Which operators carry a lower bound: 4 electrons in 4 orbitals of formaldonitrone with its C–H5 bond stretched to 1.20 Å

Formaldonitrone (CH₃NO, SMILES C=[NH+][O-]), with its C–H5 bond stretched from 1.07 to 1.20 Å. Bond lengths in Å: C–N 1.29; N–O 1.24. We keep 4 electrons in 4 localized RHF/6-31G* orbitals, and freeze the other 20. Filled in the mean field: 1 = σ(C–H5), 2 = π(C–N). Empty: 3 = π*(C–N–O), 4 = σ*(C–H5).

Let a_p and b_p remove an up and a down electron from orbital p, and E_pq = a_p†a_q + b_p†b_q. Then H = Σ h_pq E_pq + ½ Σ (pq|rs) (E_pq E_rs − δ_qr E_ps) is defined by these rounded integrals, with h_pq = h_qp and (pq|rs) = (qp|rs) = (rs|pq). Any others are set to zero. That can drop small repulsion integrals, apart from their mean field, which we add to h. With that and the rounding, this H is only a model of the active space. Energies are in millihartree.
h11 = −2062, h22 = −1748, h33 = −1354, h44 = −1302, h14 = −159, h23 = −106
(11|11) = 662, (11|22) = 363, (11|33) = 369, (11|44) = 620, (22|22) = 513, (22|33) = 485, (22|44) = 362, (33|33) = 494, (33|44) = 369, (44|44) = 631
(12|12) = 16, (13|13) = 22, (14|14) = 159, (23|23) = 140, (24|24) = 11, (34|34) = 16
(11|14) = 11, (11|23) = 86, (22|14) = 80, (22|23) = −49, (33|14) = 86, (33|23) = −37, (44|14) = −8, (44|23) = 84
(12|13) = 18, (12|24) = 11, (12|34) = 14, (13|24) = 13, (13|34) = 17, (14|23) = 31, (24|34) = 12

E₀ is the lowest energy of this finite-basis H for N↑ = 2 up and N↓ = 2 down electrons. Write u_p = a_p†a_p and d_p = b_p†b_p for the occupations. ⟨H⟩ is linear in the moments, the expectation values of normal-ordered products, which make up the reduced density matrices (RDMs). As H is real, we can take the state to be real, so that a product and its adjoint have the same moment. We also average every state over exchanging up and down, so that ⟨d1⟩ = ⟨u1⟩ and so on. Minimizing ⟨H⟩ over all values of the moments that meet a chosen set of necessary conditions is a semidefinite program, and gives a lower bound (the variational 2-RDM method, or bootstrap).

The N-representability conditions that we impose are:
- Sum rules: ⟨(N↑ − 2)X⟩ = ⟨(N↓ − 2)X⟩ = 0, where X is 1, a_p†a_q or b_p†b_q.
- Box bounds: a product of occupations has a moment between 0 and 1, and any other moment is within ±0.5.
- ⟨A†A⟩ ≥ 0 for each single operator A that is a product of one or two creators or annihilators.
- The square O†O has ⟨O†O⟩ ≥ 0 for every real combination O of the operators in a chosen basis, so that their moment matrix ⟨A†B⟩ is positive semidefinite. It has a block for each way of changing N↑ and N↓, up to exchanging them: a†a (with b†b and 1), a†b, aa, ba, a†a†, a†b†, a and a†. Complete blocks give the P (pair), Q (hole pair) and G (particle–hole) conditions.

This H is small enough to diagonalize, so we do that first. To make a trial state, we take the main kets of the exact lowest state, and optimize and round their amplitudes. This trial state, which we don't normalize, gives an upper bound. In its kets, pq creates the singlet pair a_p†b_q† + a_q†b_p†, and pp creates a_p†b_p†.
ψ = 100|11 22⟩ − 17|11 33⟩ − 10|22 44⟩ + 2|12 34⟩ + 2|33 44⟩ − |22 33⟩
Its energy is U ≈ −5068.002, and its correlation energy, counted from its first ket, is 43. The orbitals hold 1.98, 1.94, 0.06 and 0.02 electrons. By the gap we mean U minus the lower bound, and by a gain or loss a rise or fall of the lower bound. We also use E₀ to judge our progress and decide when to stop.

We start with all 101 operators in the basis. The bound is then −5069.794, and the gap is 1.792. Adding the T1 and T2 conditions as well, ⟨O†O + OO†⟩ ≥ 0 for every cubic O, would leave 0.198. The question is which of our operators the bound needs, if we let the gap grow to a limit of about 12. Choices are made before rounding, and ties or very near ties are broken arbitrarily. Gains, losses and computed bounds follow from the rounded gaps, so a very small gain or loss shows as zero. Moments, matrix entries, weights and other diagnostics are each rounded from unrounded values, so they can disagree in the last digits, or show as zero when small. Numbers are computed in floating point unless they are called proved. Proved bounds are rounded outwards, and the windows between them come from the printed numbers, as do percentages. By the minimizer we mean the optimal moments, taken near their analytic centre if they aren't unique.

Leaving aside the smallest blocks:
block | operators | gap without it | gap with no other block
a†a | 33 | 24.26 | 8.48
a†b | 16 | 4.86 | 152.2
aa | 6 | 1.792 | 1988
ba | 16 | 2.726 | 199.4
a†a† | 6 | 1.792 | 1988
a†b† | 16 | 2.725 | 197.4

The dual solution is a certificate: it writes ⟨H⟩ as the bound plus nonnegative terms, such as weighted squares. A term's slack is its value in ψ, so the slacks add up to the gap and show where the bound, or ψ, falls short. In a tight certificate, an operator's square can therefore have a large weight only if the operator nearly annihilates ψ. A certificate's split into squares isn't unique, so squares that we quote in different places can come from different splits.

These are some of the certificate's main squares:
weight | operator | slack
450 | b1†b4 + 0.65 a1†a4 + 0.23 u3 − 0.43 + … | 0.12
314 | a1†b4 − 0.12 a3†b3 − 0.11 a4†b1 − 0.08 a2†b2 + … | 0.05
308 | d3 + 0.8 d2 + 0.68 u2 − 1.48 + … | 0.14
256 | a1†a4 + 0.17 a2†a3 + 0.11 b4†b1 + 0.08 b2†b3 + … | 0.05
235 | u3 + 0.61 u2 − 0.45 b2†b3 − 1.01 + … | 0.17
205 | a2†b3 − 0.22 a1†b1 − 0.18 a2†b2 − 0.18 a3†b2 + … | 0.03
204 | a1†b1† + 0.21 a2†b2† + 0.21 a1†b4† + 0.21 a4†b1† + … | 0.08
197 | b3a3 + 0.27 b3a2 + 0.27 b2a3 + 0.19 b4a4 + … | 0.07
80 | b2†b3 + 0.18 a3†a2 − 0.14 a2†a3 − 0.06 u1 + … | 0.01
Since b1†b4 takes an electron from the nearly empty σ*(C–H5), it nearly annihilates ψ, and its square averages to only 0.010 there.
To see why a1†b4 and a4†b1 go together, note that a1†b4|22 44⟩ = −a4†b1|11 22⟩. These kets have amplitudes −10 and 100 in ψ, so they cancel in a1†b4 − 0.1 a4†b1. Its square averages to 0.00040 in ψ, against 0.010 for a1†b4 alone.
Note that d2|11 22⟩ = |11 22⟩. So this ket of ψ is annihilated by d2 − 1. Its square averages to 0.029 in ψ, against 1.0 for d2 alone.

We first remove the whole of blocks a†a†, a and a†, which leaves a gap of 1.792. We then try removing each operator in turn, and drop a1†a3, a2†a4, a3†a1, a4†a2, u4, b1†b3, b2†b4, b3†b1, b4†b2, d4, a1†b2, a1†b3, a2†b1, a2†b4, a3†b1, a3†b4, a4†b2, a4†b3, a2a1, a3a1, a4a2, a4a3, b3a1, b3a2, b4a2, b1a3, b1a4, b2a4, a1†b2†, a1†b3†, a1†b4†, a2†b1†, a2†b3†, a2†b4†, a3†b1†, a3†b4†, a4†b2† and a4†b3†, which add little. That leaves a gap of 1.801. From here we remove one operator at a time. Removing an operator is like adding an infinite ε to its diagonal entry in the moment matrix. As ε grows, the bound falls at the rate Z, the operator's diagonal entry in the certificate's Gram matrix. But Z shrinks as other operators take over, at first over the range r = −Z/(dZ/dε). So Zr is a rough guide to the loss. It is usually too low, and far too low if the others can't take over fully. One extra solve gives Z and r for every operator, from the interior-point solver's Hessian on the central path at a barrier weight of gap/200. The first time, we try every removal by solving again. After that we try the four with the least Zr, five at random, and those that lost least when last tried. We take the one that loses least, and the tables show it with a random sample of the others that we tried.

With 49 operators left, the gap is 1.801. We try 49 removals, and show 7.
operator | Z | r | Zr | loss
a2†a3 | 162 | 0.00024 | 0.039 | 0.114
a3†a4 | 21 | 0.0052 | 0.11 | 0.211
b1†b4 | 415 | 0.000050 | 0.021 | 0.137
b4†b3 | 7.7 | 0.014 | 0.11 | 0.209
a2†b3 | 183 | 0.00032 | 0.059 | 3.11
a4†b1 | 4.6 | 0.050 | 0.23 | 1.36
b2a2 | 6.5 | 0.026 | 0.17 | 0.556
We remove a2†a3, which moves an electron from π*(C–N–O) to π(C–N).

With 48 operators left, the gap is 1.915. We try 15 removals, and show 7.
operator | Z | r | Zr | loss
a3†a2 | 8.0 | 0.058 | 0.46 | 3.08
u3 | 281 | 0.00087 | 0.24 | 0.482
a4†a1 | 6.0 | 0.0053 | 0.032 | 1.14
b1†b2 | 24 | 0.0057 | 0.14 | 0.239
b1a2 | 0.16 | 0.47 | 0.075 | 0.178
b4a3 | 46 | 0.0016 | 0.074 | 0.129
a3†b3† | 3.9 | 0.017 | 0.066 | 0.839
We remove b4a3, which takes a pair from π*(C–N–O) and σ*(C–H5).
The new minimizer has ⟨a1†b2†b4a3⟩ = −0.028 (−0.020 in ψ; coefficient 52 in ⟨H⟩, counting every term with this moment), ⟨a1†b2†b3a4⟩ = −0.027 (−0.020 in ψ; coefficient 124 in ⟨H⟩), ⟨a3†b4†b3a4⟩ = 0.0001 (0.0008 in ψ; coefficient 32 in ⟨H⟩), ⟨u1d2⟩ = 0.96, ⟨u3d4⟩ = 0.0016 and ⟨a1†b2†b1a2⟩ = 0.00. For O = b4a3 + b3a4 + 0.06 b2a1 + 0.06 b1a2,
⟨O†O⟩ = 2⟨u3d4⟩ + 0.0072⟨u1d2⟩ + 2⟨a3†b4†b3a4⟩ + 0.24⟨a1†b2†b4a3⟩ + 0.24⟨a1†b2†b3a4⟩ + 0.0072⟨a1†b2†b1a2⟩ = 0.0032 + 0.0069 + 0.0002 − 0.0067 − 0.0065 + 0.0000 = −0.0029, against 0.0014 in ψ.

With 47 operators left, the gap is 2.044. We try 10 removals, and show 6.
operator | Z | r | Zr | loss
u2 | 291 | 0.00055 | 0.16 | 0.379
b2†b1 | 10 | 0.014 | 0.14 | 0.258
b4†b1 | 5.4 | 0.0049 | 0.026 | 0.581
a3a2 | 41 | 0.0011 | 0.045 | 0.767
b2a1 | 0.088 | 0.45 | 0.040 | 0.102
b1a2 | 0.085 | 0.46 | 0.039 | 0.104
We remove b2a1, which takes a pair from σ(C–H5) and π(C–N).
The new minimizer has ⟨a1†b2†b4a3⟩ = −0.029 (−0.020 in ψ; coefficient 52 in ⟨H⟩), ⟨a1†b2†b3a4⟩ = −0.029 (−0.020 in ψ; coefficient 124 in ⟨H⟩), ⟨u3d4⟩ = 0.00090 (0.00115 in ψ), ⟨u1d2⟩ = 0.96 and ⟨a1†b2†b1a2⟩ = 0.00. For O = b3a4 + 0.03 b2a1 + 0.03 b1a2,
⟨O†O⟩ = ⟨u3d4⟩ + 0.0018⟨u1d2⟩ + 0.06⟨a1†b2†b3a4⟩ + 0.06⟨a1†b2†b4a3⟩ + 0.0018⟨a1†b2†b1a2⟩ = 0.00090 + 0.00173 − 0.00174 − 0.00174 + 0.00000 = −0.00085, against 0.00053 in ψ.

Next we remove these, with the gap after each: b1a2 → 2.231; b3a4 → 2.231.

With 44 operators left, the gap is 2.231. We try 11 removals, and show 7.
operator | Z | r | Zr | loss
u1 | 28 | 0.00090 | 0.025 | 0.369
a1†a2 | 23 | 0.0061 | 0.14 | 0.266
a1†a4 | 439 | 0.000063 | 0.028 | 57.5
a4†a3 | 8.3 | 0.014 | 0.12 | 0.238
d1 | 29 | 0.00091 | 0.026 | 1.04
b1†b2 | 23 | 0.0061 | 0.14 | 0.266
b2†b1 | 11 | 0.014 | 0.15 | 0.270
We remove a4†a3, which moves an electron from π*(C–N–O) to σ*(C–H5).

With 43 operators left, the gap is 2.469. We try 17 removals, and show 7.
operator | Z | r | Zr | loss
a1†a2 | 14 | 0.0073 | 0.10 | 0.217
a3†a4 | 40 | 0.0081 | 0.32 | 0.73
b2†b1 | 16 | 0.017 | 0.27 | 0.478
d2 | 215 | 0.00071 | 0.15 | 0.333
d3 | 196 | 0.00078 | 0.15 | 0.319
a3†b3† | 3.2 | 0.023 | 0.074 | 0.87
a4†b4† | 2.0 | 0.071 | 0.14 | 0.483
We remove a1†a2, which moves an electron from π(C–N) to σ(C–H5).

With 42 operators left, the gap is 2.686. We try 12 removals, and show 7.
operator | Z | r | Zr | loss
u1 | 37 | 0.00083 | 0.031 | 0.41
a1†a4 | 394 | 0.000089 | 0.035 | 57.4
a3†a4 | 47 | 0.0082 | 0.39 | 0.83
d3 | 193 | 0.00076 | 0.15 | 0.259
a1†b1 | 61 | 0.00070 | 0.043 | 58.1
a3a2 | 33 | 0.00092 | 0.030 | 0.50
b4a1 | 110 | 0.00037 | 0.041 | 27.07
We remove d3, which counts the down electrons in π*(C–N–O). That makes u2 matter more: its loss rises from 0.34 to 0.49.

Next we remove b4†b3, which leaves a gap of 3.12.

With 40 operators left, the gap is 3.12. We try 10 removals, and show 5.
operator | Z | r | Zr | loss
b1†b2 | 5.4 | 0.0088 | 0.048 | 0.12
d2 | 50 | 0.0026 | 0.13 | 0.22
a3†b3 | 175 | 0.0056 | 1.0 | 189.7
a4a1 | 49 | 0.00051 | 0.025 | 0.14
b2a3 | 43 | 0.0011 | 0.047 | 27.7
We remove b1†b2, which moves an electron from π(C–N) to σ(C–H5).

Next we remove these, with the gap after each: d2 → 3.44; the constant → 3.62.

With 37 operators left, the gap is 3.62. We try 14 removals, and show 7.
operator | Z | r | Zr | loss
u1 | 8.4 | 0.0043 | 0.036 | 0.60
u3 | 3.6 | 0.011 | 0.040 | 0.08
a4†a1 | 6.2 | 0.26 | 1.6 | 2.97
b3†b4 | 57 | 0.0094 | 0.54 | 1.30
b4†b1 | 2.0 | 0.11 | 0.22 | 1.06
a3a2 | 103 | 0.00023 | 0.024 | 2.00
a3†b3† | 10 | 0.43 | 4.3 | 6.31
We remove u3, which counts the up electrons in π*(C–N–O). That makes d1 matter more: its loss rises from 1.10 to 3.80.

With 36 operators left, the gap is 3.70. We try 13 removals, and show 6.
operator | Z | r | Zr | loss
a2†a1 | 25 | 0.029 | 0.73 | 1.36
a3†a4 | 53 | 0.0092 | 0.49 | 1.25
b3†b2 | 0.43 | 0.38 | 0.16 | 0.90
a4a1 | 91 | 0.00026 | 0.024 | 2.00
a3a2 | 106 | 0.00023 | 0.024 | 2.00
b2a2 | 11 | 0.45 | 5.0 | 5.44
We remove b3†b2, which moves an electron from π(C–N) to π*(C–N–O). That makes a3†a2 matter more: its loss rises from 5.35 to 24.47.
The new minimizer has ⟨a1†a2†a4a3⟩ = 0.05 (0.00 in ψ; coefficient −72 in ⟨H⟩) and ⟨a1†b2†b3a4⟩ = −0.046 (−0.020 in ψ; coefficient 124 in ⟨H⟩). For A = b1†b4, B = a4†a1, C = a3†a2 and D = b3†b2,
⟨A†A⟩ = ⟨u4⟩ − ⟨u1u4⟩ = 0.0140
⟨A†B⟩ = ⟨a1†b1†b4a4⟩ = −0.1054, ⟨B†B⟩ = ⟨u1⟩ − ⟨u1u4⟩ = 0.99
⟨A†C⟩ = ⟨a1†b2†b3a4⟩ = −0.046, ⟨B†C⟩ = −⟨a1†a3†a4a2⟩ = 0.01, ⟨C†C⟩ = ⟨u2⟩ − ⟨u2u3⟩ = 0.97
⟨A†D⟩ = −⟨a1†a2†a4a3⟩ = −0.049, ⟨B†D⟩ = ⟨a1†b3†b2a4⟩ = 0.01, ⟨C†D⟩ = ⟨a2†b3†b2a3⟩ = 0.00, ⟨D†D⟩ = ⟨u2⟩ − ⟨u2u3⟩ = 0.97
So O = A + 0.1B + 0.05C + 0.05D has ⟨O†O⟩ = −0.0016, against 0.0033 in ψ.

Next we remove a3†a4, which leaves a gap of 5.76.

With 34 operators left, the gap is 5.76. We try 10 removals, and show 8.
operator | Z | r | Zr | loss
u1 | 4.7 | 0.0088 | 0.041 | 1.75
a2†a1 | 22 | 0.026 | 0.57 | 0.54
d1 | 11 | 0.0074 | 0.081 | 3.99
b1†b4 | 427 | 0.015 | 6.4 | 27.3
b2†b1 | 24 | 0.027 | 0.65 | 0.54
b3†b4 | 108 | 0.010 | 1.1 | 0.54
a4a1 | 98 | 0.00037 | 0.036 | 2.00
b2a2 | 10 | 0.43 | 4.3 | 4.83
We remove a2†a1, which moves an electron from σ(C–H5) to π(C–N). That makes a1†b4 matter more: its loss rises from 10.00 to 36.7.
The new minimizer has ⟨a1†b3†b4a2⟩ = −0.022 (−0.005 in ψ; coefficient 56 in ⟨H⟩), ⟨a1†a3†a4a2⟩ = −0.022 (−0.005 in ψ; coefficient −68 in ⟨H⟩), ⟨u1⟩ = 0.982, ⟨u4⟩ = 0.018, ⟨u1u2⟩ = 0.947, ⟨u3u4⟩ = 0 and ⟨a1†b2†b1a2⟩ = −0.004. For O = b3†b4 + 0.6 a2†a1 + 0.6 b2†b1,
⟨O†O⟩ = [⟨u4⟩ − ⟨u3u4⟩] + 0.72[⟨u1⟩ − ⟨u1u2⟩] + 1.2⟨a1†b3†b4a2⟩ + 1.2⟨a1†a3†a4a2⟩ + 0.72⟨a1†b2†b1a2⟩ = 0.0180 + 0.0252 − 0.0264 − 0.0264 − 0.0029 = −0.0125, against 0.019 in ψ.

Next we remove these, with the gap after each: b2†b1 → 6.30; b3†b4 → 6.30.

With 31 operators left, the gap is 6.30. We try 9 removals, and show 8.
operator | Z | r | Zr | loss
u1 | 2.4 | 0.016 | 0.038 | 1.54
d1 | 4.7 | 0.016 | 0.075 | 4.29
b4†b1 | 1.6 | 0.70 | 1.1 | 2.46
a4a1 | 125 | 0.00032 | 0.040 | 2.00
a3a2 | 105 | 0.00037 | 0.039 | 2.00
b4a1 | 296 | 0.0010 | 0.30 | 28.0
a2†b2† | 334 | 0.023 | 7.7 | 16.67
a3†b2† | 183 | 0.0037 | 0.68 | 38.2
We remove u1, which counts the up electrons in σ(C–H5). That makes d1 matter more: its loss rises from 4.29 to 11.51.
The new minimizer has ⟨d1a2†a3⟩ = −0.20 (0.00 in ψ; coefficient 344 in ⟨H⟩), ⟨u1⟩ = 0.98, ⟨u3⟩ = 0.04, ⟨u1d1⟩ = 0.98, ⟨u2u3⟩ = 0 and ⟨u1a2†a3⟩ = 0.04. For O = b2†b3 + 0.8 u1 − 0.7 d1,
⟨O†O⟩ = [⟨u3⟩ − ⟨u2u3⟩] + 1.13⟨u1⟩ + 1.6⟨d1a2†a3⟩ − 1.4⟨u1a2†a3⟩ − 1.12⟨u1d1⟩ = 0.04 + 1.11 − 0.32 − 0.06 − 1.10 = −0.33, against 0.039 in ψ.

With 30 operators left, the gap is 7.84. We try 11 removals, and show 8.
operator | Z | r | Zr | loss
d1 | 18 | 0.087 | 1.6 | 11.51
b1†b4 | 483 | 0.030 | 14 | 44.0
b2†b3 | 68 | 0.015 | 1.0 | 93.4
b4†b1 | 1.6 | 0.67 | 1.1 | 2.48
a2†b3 | 65 | 0.0037 | 0.24 | 32.8
a4a1 | 122 | 0.00041 | 0.050 | 2.00
b4a1 | 297 | 0.0013 | 0.39 | 28.0
a3†b2† | 181 | 0.0052 | 0.94 | 38.7
We remove a4a1, which takes a pair from σ(C–H5) and σ*(C–H5).
The new minimizer has ⟨a1†a4†a3a2⟩ = −0.5 (0.00 in ψ; coefficient 4 in ⟨H⟩), ⟨u1u4⟩ = 0 and ⟨u2u3⟩ = 0. For O = a4a1 + a3a2,
⟨O†O⟩ = ⟨u1u4⟩ + ⟨u2u3⟩ + 2⟨a1†a4†a3a2⟩ = 0.00 + 0.00 − 1.00 = −1.00, against less than 0.01 in ψ.

Next we remove a3a2, which leaves a gap of 9.84.

Every removal that we try now would take the gap past our limit, so we stop. A check of all the removals shows that the cheapest, of b4†b1, would raise it to 12.32. We end with these 28 operators, for which the bound is −5077.84 and the gap is 9.84:
Block a†a: a1†a4, u2, a3†a2, a4†a1, d1, b1†b4, b2†b3, b4†b1
Block a†b: a1†b1, a1†b4, a2†b2, a2†b3, a3†b2, a3†b3, a4†b1, a4†b4
Block ba: b1a1, b4a1, b2a2, b2a3, b3a3, b4a4
Block a†b†: a1†b1†, a2†b2†, a3†b2†, a3†b3†, a4†b1†, a4†b4†

Losses don't add. Two operators that can stand in for each other lose more together than the sum, and two that need each other lose less. We try a random 40 of the 214 pairs that share an orbital or a block. These are the three that lose most relative to the sum, the two that lose least, and two more at random:
A | B | without A | without B | without both
a3†a2 | a4†a1 | 25.8 | 7.94 | 70.6
d1 | a1†b4 | 11.51 | 37.3 | 47.8
a1†b4 | a3†b2 | 37.3 | 7.15 | 37.6
a2†b2 | a2†b2† | 187.9 | 16.32 | 392
b4a4 | a4†b4† | 18.31 | 3.32 | 61.6
a1†b1† | a4†b4† | 22.1 | 3.32 | 22.3
a3†b3† | a4†b1† | 5.39 | 28.6 | 35.4

For comparison, a greedy search upwards from an empty basis picks these, with the gap after each: a1†b2 and a1†b3 → 1843; a4†b3 → 1699; a2†a3 and d4 → 1435; b2†b3 → 1287; a4†a1 → 1117; b1†b4 → 956; a1†a4 → 777; b3†b2 → 685; u1 and u2 → 517; a2†b1 → 440; a2†b4 → 367; a3†b4 → 311; a3†b1 → 282.7; a1†b4, a2†b3, a3†b3 and a4†b4 → 182.7; a1†b1 → 127.4; a2†b2 → 77.6; a3†b2 → 58.7; a4†b2 → 45.1; a4†b1 → 35.4; u3 → 23.07; a3†a2 → 17.36; d1 → 11.52.

For a proof in whole numbers, we take the conditions that we chose, and leave out operators or split blocks wherever that loses little. We then search for whole numbers near their sum-of-squares certificate for 4⟨H⟩, by lattice reduction and simulated annealing, having found nothing good enough for 2⟨H⟩. Each Gram matrix Z below is given by its lower triangle. It is positive semidefinite, since in Gaussian elimination every pivot is positive, and so Σ Z_AB ⟨A†B⟩ ≥ 0.

b1†b4: 1845
b2†b3: 109 375
a1†a4: 681 233 370
d1: 86 −32 14 50
u2: −50 32 0 −48 47
a3†a2: 209 69 109 16 −12 36
a4†a1: 209 39 92 4 0 27 26
b4†b1: 93 35 53 0 2 15 13 8
Pivots: 1845, 369, 18, 42, 0.10, 0.04, 0.11, 0.26

a1†b4: 1298
a3†b3: −133 710
a2†b2: −96 −560 628
a2†b3: −125 120 99 434
a4†b4: 78 −64 −44 −108 158
a1†b1: 172 −88 −64 −158 58 137
a3†b2: −86 −22 0 −62 12 14 18
a4†b1: −117 −3 8 −18 0 −6 13 13
Pivots: 1298, 696, 155, 202, 103, 27, 0.16, 0.15

b4a1: 1416
b4a4: −647 1242
b3a3: 130 55 1231
b2a3: 104 96 −733 553
b2a2: 8 17 232 −139 44
b1a1: −81 138 33 −9 7 17
Pivots: 1416, 946, 1205, 44, 0.03, 0.67

a1†b1†: 1236
a2†b2†: 57 1168
a4†b1†: −371 80 1136
a3†b2†: 153 −858 112 760
a3†b3†: 55 197 6 −137 35
a4†b4†: 119 27 −27 0 9 12
Pivots: 1236, 1165, 1017, 47, 0.05, 0.004

Sum rules: (N↑ − 2)(−7972 + 2067 u1 + 1104 a1†a4 + 709 u2 + 1152 a2†a3 + 709 u3 + 2099 u4 + 1532 d1 + 1376 b1†b4 + 1468 d2 + 1344 b2†b3 + 1420 d3 + 1428 d4)
Subtract the averages of all these from 4⟨H⟩. For example, these coefficients of 4⟨H⟩ split as follows:
⟨a1†a3†a4a2⟩: −272 = −272 (a†a)
⟨a1†b3†b4a2⟩: 224 = 224 (a†b)
⟨a1†b1†b3a3⟩: 176 = 66 (ba) + 110 (a†b†)
⟨a1†b2†b4a3⟩: 208 = 208 (a†b)
⟨a1†b2†b3a4⟩: 496 = 496 (a†a)
⟨a1†b1†b4a4⟩: 1272 = 524 (a†a) + 234 (a†b) + 276 (ba) + 238 (a†b†)
⟨a2†b2†b3a3⟩: 1120 = 138 (a†a) + 124 (a†b) + 464 (ba) + 394 (a†b†)
The remainder is −20291 − 19⟨u1⟩ + 1771⟨u1u4⟩ + 759⟨u1d4⟩ + 1753⟨u2u3⟩ + 131⟨u2d3⟩ + 16⟨u3u4⟩ + 104⟨u3d4⟩ + 16⟨a1†a4†a3a2⟩, which by the box bounds is at least −20318.
So E₀ ≥ −20318/4. The computed bound was −5077.84, so this shorter proof gives up 1.66.

With the trial state, we have proved −5079.50 ≤ E₀ ≤ −5068.00, a window of 11.50, or 27% of ψ's correlation energy. Our earlier diagonalization gave E₀ ≈ −5068.20, so the lower bound is off by 11.30 and the upper by 0.20.